Squares of differential operators for a position-dependent mass

(a) On the line, with p = −i d/dx, let H = (1/2)px²p + p² + 4x⁴ − 2x². Enclose E₀, the infimum of ⟨H⟩.
(b) As in (a), with H = 2px²p + p² + 4x⁴ − 2x².
(c) As in (a), with H = 3px²p + p² + 4x⁴ − 2x².

Bounds are rounded outwards (lower ones down, upper ones up). Gaps and percentages come from the rounded numbers as printed.

(a) H is real, so take ψ real. Products are reduced by parts: ∫fψψ′ = −½∫f′ψ².

The squares
  4‖x²ψ − (3/8)ψ‖² = ⟨4x⁴ − 3x² + 9/16⟩
  (1/2)‖xψ′‖² = ⟨(1/2)px²p⟩
  ‖ψ′ + xψ‖² = ⟨p² + x² − 1⟩
add up to ⟨H − 7/16⟩, so E₀ ≥ 7/16 > 0.437.

Mixing xψ′ into the squares does better:
  4‖x²ψ + (7/20)xψ′ − (9/80)ψ‖² = ⟨(49/100)px²p + 4x⁴ − (51/10)x² + 333/1600⟩
  (1/100)‖xψ′ + (3/4)ψ‖² = ⟨(1/100)px²p − 3/1600⟩
  ‖ψ′ + (7/4)xψ‖² = ⟨p² + (49/16)x² − 7/4⟩
  (3/80)‖xψ‖² = ⟨(3/80)x²⟩
These add up to ⟨H − 247/160⟩, so E₀ ≥ 247/160 > 1.543.

The state e^(−x²) has ⟨px²p⟩ = 3/4, ⟨p²⟩ = 1, ⟨x⁴⟩ = 3/16 and ⟨x²⟩ = 1/4, so E₀ ≤ 3/8 + 1 + 3/4 − 1/2 = 13/8 = 1.625.

So 1.543 ≤ E₀ ≤ 1.625, a gap of 5.1% of the height above the least value of H's Weyl symbol (1.61). Numerically (uncertified) E₀ ≈ 1.6122. On the same scale the lower bounds 0.437 and 1.543 miss it by 73% and 4.3%, and the upper by 0.80%.

(b) The squares
  4‖x²ψ − (3/8)ψ‖² = ⟨4x⁴ − 3x² + 9/16⟩
  2‖xψ′‖² = ⟨2px²p⟩
  ‖ψ′ + xψ‖² = ⟨p² + x² − 1⟩
add up to ⟨H − 7/16⟩, so E₀ ≥ 7/16 > 0.437.

Mixing xψ′ into the squares does better:
  4‖x²ψ + (7/10)xψ′ + (1/8)ψ‖² = ⟨(49/25)px²p + 4x⁴ − (37/5)x² − 23/80⟩
  (1/25)‖xψ′ + (5/4)ψ‖² = ⟨(1/25)px²p + 1/80⟩
  ‖ψ′ + (23/10)xψ‖² = ⟨p² + (529/100)x² − 23/10⟩
  (11/100)‖xψ‖² = ⟨(11/100)x²⟩
These add up to ⟨H − 103/40⟩, so E₀ ≥ 103/40 = 2.575.

The state e^(−x²) has ⟨px²p⟩ = 3/4, ⟨p²⟩ = 1, ⟨x⁴⟩ = 3/16 and ⟨x²⟩ = 1/4, so E₀ ≤ 3/2 + 1 + 3/4 − 1/2 = 11/4 = 2.75.

So 2.575 ≤ E₀ ≤ 2.750, a gap of 8.9% of the height above the least value of H's Weyl symbol (1.96). Numerically (uncertified) E₀ ≈ 2.7145. On the same scale the lower bounds 0.437 and 2.575 miss it by 116% and 7.1%, and the upper by 1.8%.

(c) The squares
  4‖x²ψ − (3/8)ψ‖² = ⟨4x⁴ − 3x² + 9/16⟩
  3‖xψ′‖² = ⟨3px²p⟩
  ‖ψ′ + xψ‖² = ⟨p² + x² − 1⟩
add up to ⟨H − 7/16⟩, so E₀ ≥ 7/16 > 0.43.

Mixing xψ′ into the squares does better:
  4‖x²ψ + (17/20)xψ′ + (9/40)ψ‖² = ⟨(289/100)px²p + 4x⁴ − (42/5)x² − 9/16⟩
  (11/100)‖xψ′ + (7/22)ψ‖² = ⟨(11/100)px²p − 21/880⟩
  ‖ψ′ + (5/2)xψ‖² = ⟨p² + (25/4)x² − 5/2⟩
  (3/20)‖xψ‖² = ⟨(3/20)x²⟩
These add up to ⟨H − 679/220⟩, so E₀ ≥ 679/220 > 3.08.

The state e^(−x²) has ⟨px²p⟩ = 3/4, ⟨p²⟩ = 1, ⟨x⁴⟩ = 3/16 and ⟨x²⟩ = 1/4, so E₀ ≤ 9/4 + 1 + 3/4 − 1/2 = 7/2 = 3.5.

So 3.08 ≤ E₀ ≤ 3.50, a gap of 20% of the height above the least value of H's Weyl symbol (2.13). Numerically (uncertified) E₀ ≈ 3.380. On the same scale the lower bounds 0.43 and 3.08 miss it by 138% and 14%, and the upper by 5.6%.